Delsarte–Yudin bounds for 41 particles on the sphere S⁴ with the flat-topped repulsion exp(−(r/1.5)⁴)

N = 41 classical particles lie on the unit sphere in ℝ⁵, and r is the chord between two. The energy E sums exp(−(r/1.5)⁴) over all 820 pairs, and E₀ is its minimum. Particles may coincide.

Bounds, including those on the energy's second difference in N, are rounded outwards (lower ones down, upper ones up). Gaps and the slack on the trial come from the printed bounds.

Write exp(−(r/1.5)⁴) as f(t), with t = x·y = 1 − r²/2. The zonal polynomials of S⁴ are P₁ = t, P₂ = (5t² − 1)/4, P₃ = (7t³ − 3t)/4, P₄ = (21t⁴ − 14t² + 1)/8, P₅ = (33t⁵ − 30t³ + 5t)/8, … By the addition theorem, each structure factor S_k = 1 + (2/41) Σ_pairs P_k(t) is a sum of squares. For h = Σ c_k P_k,
E = 840.5 c₀ − 20.5 h(1) + Σ_pairs (f − h) + 20.5 Σ_(k≥1) c_k S_k,
so E₀ ≥ 840.5 c₀ − 20.5 h(1) if h ≤ f and c₁, c₂, … ≥ 0. Numerically f = 0.482 + 0.609 P₁ + 0.0842 P₂ − 0.138 P₃ − 0.0506 P₄ + 0.00762 P₅ + 0.00629 P₆ + … The negative P₃ term rules out h = f.

Linear programs find h, and interval arithmetic proves h ≤ f. The dual optimum (uncertified) gives a particle w partners at each contact point t, and its first negative S_k shows the least degree worth trying next.
degree | t (w) with w ≥ 0.01 | f(t) | lower bound | next S_k ≤ −0.002 (k ≤ 20) | seconds
1 | −0.261 (32.5), 1 (7.5) | 0.285, 1 | 343.214 | – | 0.03

The best of 300 descents puts the particles on 5 sites, to within r = 0.02: 1 site holding 9 and 4 sites holding 8. Pairs of sites lie at t = −0.270 (×4), −0.236 (×6). Its S_k start 0.0031, 2.6, 13, 9.0, 4.9, 9.1. Its verified energy gives 343.214 ≤ E₀ ≤ 343.340. Random positions average 394.97, so the correlation energy (the amount that the upper bound saves) is 51.63. Relative to the correlation energy, the gap is 0.24% at degree 1.

A short certificate is exactly
h = 0.432734 + 0.56726 P₁,
with h ≤ f proved on 15 subintervals. It has h(1) = 0.999994 against f(1) = 1, so E₀ ≥ 343.213. Its slack on the trial is 0.127. From unrounded values, S₁ supplies 28.4% of that. The table shares out the rest, assigning the trial's pairs to the nearest local minimum of f − h.
t | P₁ | f | h | pairs | share of slack
−0.261 | −0.261 | 0.284679 | 0.284679 | 672 | 70.9%
1 | 1 | 1.000000 | 0.999994 | 148 | 0.7%

The same h gives E₀ ≥ 0.216367N² − 0.499997N for every N.
N | lower | trial's sites × occupancy | upper
39 | 309.594 | 3×7 + 3×6 | 310.481
40 | 326.187 | 1×9 + 3×8 + 1×7 | 326.441
41 | 343.213 | 1×9 + 4×8 | 343.340
42 | 360.671 | 2×9 + 3×8 | 360.841
43 | 378.562 | 3×9 + 2×8 | 378.728
With the best bounds for 41, this puts E₀(42) − 2E₀(41) + E₀(40) between 0.17 and 0.86.

Must particles come close? If all pairs have r ≥ r₀, h ≤ f is only needed there, and degree 20 gives E ≥ 343.231 for r₀ = 0.02, E ≥ 343.322 for r₀ = 0.05 and E ≥ 343.645 for r₀ = 0.1. The last exceeds the upper bound, so every ground state has a pair with r < 0.1.